Bounds on the magnetization of the Kondo–Hubbard model on the three-leg ladder at n = 1/2

Spin-½ electrons move on an infinite one-dimensional lattice with sites A, B and C in each cell. Each site i also has a localized spin ½, labelled i′. Each cell's bonds, with the far end's cell offset in brackets, are of three types:
  α (legs): A–A(1), C–C(1)
  β (legs): B–B(1)
  γ (rungs): A–B, B–C
Coordination numbers are 3 for A and C, and 4 for B.

  H = −Σ_bonds t T_ij + Σ_sites [U d_i + J_K S_i·S_i′],

with T_ij = Σ_σ (c†_iσ c_jσ + h.c.), n_i = n_i↑ + n_i↓, d_i = n_i↑ n_i↓ and S_i the spin at i. Here t = 1, U = 5 and J_K = −8. There are n = 1/2 electrons per site, or 3/2 per cell. Let m be twice the total Sᶻ per site, and e(m) the lowest energy per site at that m. How large can m be in a ground state, with and without a field term −b m?

Bounds are rounded outwards (lower ones down, upper ones up), and the lines' intercepts down; a tiny safety margin can shift even round values. Percentages come from the printed numbers.

Lower bounds come from Anderson's argument. In a symmetry-averaged state equivalent terms have equal means, so one cell of H − μ Σ n_i − 2bSᶻ has the same mean as any cluster operator h with the same total coefficient for each type of term. That mean is at least the lowest level of h over all particle numbers, or the sum of these if several clusters share h. The equivalent sites are A ~ C. The coefficients are optimized on the sites A0 B0 A1 (I) and A0 B0 B1 (II), and then on A0 B0 A1 B1, in 1 s a point. Sites are named by position, so B1 is site B of cell 1. Upper bounds are from matrix-product states of bond dimension up to 56. The gap between the two is given relative to the energy 0.800 that the lowest trial state gains over uncorrelated sites, filled at random so as to minimize just the on-site terms. These have energy −1.000.

At m = 1/6, with sites numbered from 1 as listed, the coefficients on three sites, at μ = −2.8 and b = 0, round to
  h on I = −2 T_13 − 1.38 T_12 − 12.41 S_1·S_1′ − 2.61 S_3·S_3′ − 1.28 S_2·S_2′ + 4.98 d_1 + 3.26 d_3 + 2.55 d_2 + 4.1 n_1 + 1.1 n_3 + 0.53 n_2 + 0.06 Sᶻ_1 − 0.04 Sᶻ_3 − 0.01 Sᶻ_1′ + 0.01 Sᶻ_3′ − 0.03 Sᶻ_2 + 0.01 Sᶻ_2′.
  h on II = −T_23 − 0.62 T_12 − 0.98 S_1·S_1′ − 5.18 S_2·S_2′ − 1.54 S_3·S_3′ + 1.76 d_1 + 1.35 d_2 + 1.1 d_3 + 0.4 n_1 + 1.67 n_2 + 0.6 n_3 − 0.02 Sᶻ_1 + 0.05 Sᶻ_2 − 0.02 Sᶻ_3 − 0.02 Sᶻ_2′ + 0.01 Sᶻ_3′.
With 0, 1, 2, … electrons the lowest levels are about −0.02, −1.777, −1.774, −0.50, 3.10, 9.33, 22.23 on I; −0.02, −0.895, −0.894, −0.35, 1.85, 4.70, 9.53 on II. The proved minima give e ≥ [−1.7772 − 0.8950 − 2.8 × 1.5]/3 ≥ −2.291. A separate certificate, not shown, has less rounded coefficients, and its own minima over all particle numbers give −2.288.

At m = 7/6, the coefficients on three sites, at μ = −2.49 and b = 0.12, round to
  h on I = −2 T_13 − 1.33 T_12 − 13.06 S_1·S_1′ − 2.34 S_3·S_3′ + 5.07 d_1 + 3.04 d_3 + 2.57 d_2 + 3.6 n_1 + 1.03 n_3 + 0.18 n_2 + 0.51 Sᶻ_1 − 0.61 Sᶻ_3 − 0.23 Sᶻ_1′ − 0.24 Sᶻ_3′ − 0.48 Sᶻ_2.
  h on II = −T_23 − 0.67 T_12 − 0.6 S_1·S_1′ − 6.85 S_2·S_2′ − 1.15 S_3·S_3′ + 1.89 d_1 + 1.15 d_2 + 1.28 d_3 + 0.35 n_1 + 1.82 n_2 + 0.49 n_3 − 0.38 Sᶻ_1 − 0.01 Sᶻ_1′ + 0.52 Sᶻ_2 − 0.28 Sᶻ_3 − 0.23 Sᶻ_2′ − 0.01 Sᶻ_3′.
The levels are about −0.24, −2.318, −2.316, −1.65, 1.61, 7.51, 20.06 on I; −0.13, −1.133, −1.133, −0.84, 1.49, 4.39, 9.51 on II. The proved minima give e ≥ [−2.3184 − 1.1329 − 2.49 × 1.5 + 0.12 × 3.5]/3 ≥ −2.256. A separate certificate with less rounded coefficients gives −2.255.

The table's other lower bounds, including all those on 4 sites, come from separate certificates that are not shown. Unless stated otherwise, what follows uses the better lower bound in each row. Full polarization is m = 3/2. Each certificate holds at every m, as a line of slope b below e(m).
m | lower bound, 3 sites | lower bound, 4 sites | upper bound | gap | the better bound's line
0 | −2.288 | −2.231 | −1.790 | 55% | −2.231
1/6 | −2.288 | −2.229 | −1.789 | 55% | −2.232 + 0.018m
1/2 | −2.286 | −2.213 | −1.800 | 52% | −2.247 + 0.067m
5/6 | −2.278 | −2.183 | −1.792 | 49% | −2.275 + 0.11m
7/6 | −2.255 | −2.120 | −1.783 | 42% | −2.539 + 0.359m
3/2 | −2.202 | −2.001 | −1.742 | 32% | –
At full polarization any large enough b will do, so no line is listed.

Without a field, no line may lie above a trial energy at the ground state's m. Here the state with m = 1/2 reaches −1.800, and the table's lines give no useful limit on m. By convexity and spin reversal e(0) is the minimum, so full polarization costs at most −1.742 + 2.231 = 0.489 per site. These bounds do not show that it costs anything.

Convexity also brackets the field that holds a given m between chords (lower limits under 0.01 are left out):
  m = 1/6: b ≤ (−1.742 + 2.229)/(4/3) ≤ 0.37
  m = 1/2: b ≤ (−1.742 + 2.213) ≤ 0.48
  m = 5/6: b ≤ (−1.742 + 2.183)/(2/3) ≤ 0.67
  m = 7/6: b ≤ (−1.742 + 2.120)/(1/3) ≤ 1.14